Whole electrons as constraints: HNP⁺ as the P–N bond stretches, (8e, 8o)

The model geometry is linear, with these bond lengths in Å: P–N 1.46; N–H 1.02. From there P–N is set to r = 1.46, 2.9, 3.7 and 4.7 Å, the pieces moving rigidly. At each point H is the Coulomb Hamiltonian of 8 electrons in the 8 active orbitals of a ¹A₁ CASSCF/cc-pVDZ solution, with 7 inner orbitals (5 a₁, 1 b₁, 1 b₂) kept full. This finite model is defined by its integrals in double precision, and its lower bounds say nothing about the continuum.

The active orbitals are rotated to diagonalize their Löwdin population on one side of the bond, A (N and H), assigned to A if that exceeds ½, and made natural within each side. At 4.7 Å, A has orbitals 1, 2, 3, 4, 5 and 6 of these (C2v labels), where outer means beyond the valence shells:
1 (a₁): σ on N; N 2s 86%, N 2p 11%
2 (a₁): σ(N–H); N 2p 60%, H 1s 35%
3 (b₁): N 2pπ
4 (b₂): N 2pπ
5 (a₁): σ*(N–H); H 1s 57%, N 2p 28%
6 (a₁): outer σ
7 (b₁): P 3pπ
8 (b₂): P 3pπ

E(r) is H's lowest singlet eigenvalue, in millihartree (mEh) from −395.611 hartree, and the stretching energy is E(4.7 Å) − E(1.46 Å). Do the density-matrix lower bounds share out fractions of an electron, and what does it buy to forbid that?

Energy bounds are rounded outwards (lower ones down, upper ones up). The gaps and percentages that follow come from the printed numbers.

⟨H⟩ is linear in the one- and two-electron density matrices (the moments), so its minimum under conditions that every state obeys is a lower bound, here certified in interval arithmetic. The minimizing moments are called the optimum. With annihilators a, occupations n = a†a and their total N, ⟨B†B⟩ ≥ 0 for any linear combination B of monomials aa (D), a†a† (Q) or a†a (G). For aaa (T1) or a†aa (T2), the three-electron terms cancel in ⟨B†B + BB†⟩ ≥ 0. The moments are spin-invariant, and obey the sum rules ⟨X(N − 8)⟩ = ⟨XS_z⟩ = 0 for X = 1 or a†a.

A count K, meaning a sum of occupations with integer coefficients, has integer eigenvalues, so ⟨(K − j)(K − j − 1)⟩ ≥ 0 for every whole j. This cut is linear in the moments. It says that if ⟨K⟩ has the fractional part f, then K's variance is at least f(1 − f), where G only asks for 0.

Full CI gives a numerically exact trial state Ψ, and a stretching energy of 263.92 mEh. Each lower bound below is followed by its gap to the trial energy, as a share of that. N_A counts the active electrons on A, and is listed by its mean and variance (rounded and uncertified). A ! marks a variance that no state could have.
r | E ≤ | N_A in Ψ | E ≥ by DQG | its N_A | E ≥ by DQG+T1+T2 | its N_A
1.46 Å | 0.387 | 5.339, 0.826 | −15.47 (6.0%) | 5.332, 0.786 | −0.555 (0.36%) | 5.339, 0.818
2.9 Å | 231.716 | 5.723, 0.212 | 216.38 (5.8%) | 5.695, 0.198 ! | 230.988 (0.28%) | 5.721, 0.211
3.7 Å | 255.223 | 6.000, 0.000 | 241.48 (5.2%) | 5.912, 0.001 ! | 253.736 (0.56%) | 5.937, 0.000 !
4.7 Å | 264.307 | 6.000, 0.000 | 246.70 (6.7%) | 5.858, 0.000 ! | 258.84 (2.1%) | 5.874, 0.000 !
So at 4.7 Å, DQG and DQG+T1+T2 share the charge between the sides as no state or mixture of states could. (A's number of orbitals is 6 at 4.7 Å but 5 at 1.46 Å and 5 at 2.9 Å, which shifts N_A between rows by itself.)

At 4.7 Å, Ψ has the leading weights |22110011⟩ 0.978, |20112011⟩ 0.0093, |21111011⟩ 0.0030, |12110111⟩ 0.0028 (digits are occupations), and the mean occupations 1.99, 1.98, 1.00, 1.00, 0.03, 0.01, 1.00, 1.00. The DQG optimum has 1.98, 1.97, 0.93, 0.93, 0.03, 0.01, 1.07, 1.07. A search over coefficients 0 and ±1 now adds, at first one at a time, cuts that are violated by over 0.001 (n with no arrow counts both spins). Each line describes the optimum under the cuts above it, only the first few are shown, and a sum marked ≈ was taken before rounding. From DQG, each line's cut is the best of up to six tried, except an opening one for N_A.

From DQG, where E ≥ 246.70:
K = N_A = n₁ + n₂ + n₃ + n₄ + n₅ + n₆ has the mean 5.858 and the variance 0.000, below 0.858×0.142 = 0.122 (in Ψ, 6.000 and 0.000). Imposing ⟨(K − 5)(K − 6)⟩ ≥ 0 gives E ≥ 254.62, with 45% of the gap closed.
K = n₃ + n₄ has the mean 2.0040 and the variance 0.0007, below 0.0040×0.9960 = 0.0040 (in Ψ, 2.0000 and 0.0000). Imposing ⟨(K − 2)(K − 3)⟩ ≥ 0 gives E ≥ 254.70, with 45% of the gap closed so far.

From DQG+T1+T2, where E ≥ 258.84:
K = N_A = n₁ + n₂ + n₃ + n₄ + n₅ + n₆ has the mean 5.874 and the variance 0.000, below 0.874×0.126 = 0.110 (in Ψ, 6.000 and 0.000). Imposing ⟨(K − 5)(K − 6)⟩ ≥ 0 gives E ≥ 264.070, with 96% of the gap closed.

At 2.9 Å, the orbitals are 1 [σ(N–H), a₁], 2 [σ on N, a₁], 3 [N 2pπ, b₁], 4 [N 2pπ, b₂], 5 [σ*(N–H), a₁], 6 [P 3pπ, b₁], 7 [P 3pπ, b₂] and 8 [partly outer σ, a₁], with the first 5 on A. Ψ has the leading weights |22110110⟩ 0.713, |21110111⟩ 0.258, |12111110⟩ 0.0045, |20110112⟩ 0.0038, and the mean occupations 1.98, 1.72, 1.00, 1.00, 0.02, 1.00, 1.00, 0.27. The DQG optimum has 1.97, 1.72, 0.99, 0.99, 0.03, 1.01, 1.01, 0.28.

From DQG, where E ≥ 216.38:
K = N_A = n₁ + n₂ + n₃ + n₄ + n₅ has the mean 5.695 and the variance 0.198, below 0.695×0.305 = 0.212 (in Ψ, 5.723 and 0.212). Imposing ⟨(K − 5)(K − 6)⟩ ≥ 0 gives E ≥ 216.78, with 2.6% of the gap closed.
K = n₆ + n₇ − n₂↓ has the mean 1.1597 and the variance 0.1283, below 0.1597×0.8403 = 0.1342 (in Ψ, 1.1421 and 0.1258). Imposing ⟨(K − 1)(K − 2)⟩ ≥ 0 gives E ≥ 216.99, with 4.0% of the gap closed so far.
K = n₁ + n₂ + n₅ + n₈↓ has the mean 3.8560 and the variance 0.1201, below 0.8560×0.1440 = 0.1233 (in Ψ, 3.8629 and 0.1185). Imposing ⟨(K − 3)(K − 4)⟩ ≥ 0 gives E ≥ 217.06, with 4.4% of the gap closed so far.

The lower bounds after up to 31 such cuts each (at most 12 a round), with the share of each gap that the cut for N_A alone closes, and that all of them close (– if the search found none violated by over 0.001 at the start, or there was no gap):
r | DQG and cuts | N_A alone | all cuts | DQG+T1+T2 and cuts | N_A alone | all cuts
1.46 Å | −15.43 (6.0%) | – | 0.3% | −0.555 (0.36%) | – | –
2.9 Å | 217.06 (5.6%) | 2.6% (E ≥ 216.78) | 4.4% | 230.988 (0.28%) | – | –
3.7 Å | 245.06 (3.9%) | 24% (E ≥ 244.79) | 26% | 254.930 (0.11%) | 80% (E ≥ 254.930) | 80%
4.7 Å | 254.93 (3.6%) | 45% (E ≥ 254.62) | 47% | 264.070 (0.090%) | 96% (E ≥ 264.070) | 96%

At 4.7 Å, DQG with cuts (6.6 s, the whole search included) is still looser than DQG+T1+T2 without (2.4 s). In this orbital space the stretching energy is at least 246.70 − 0.387 = 246.313 mEh by DQG, and at least 264.070 − 0.387 = 263.683 by DQG+T1+T2 and cuts.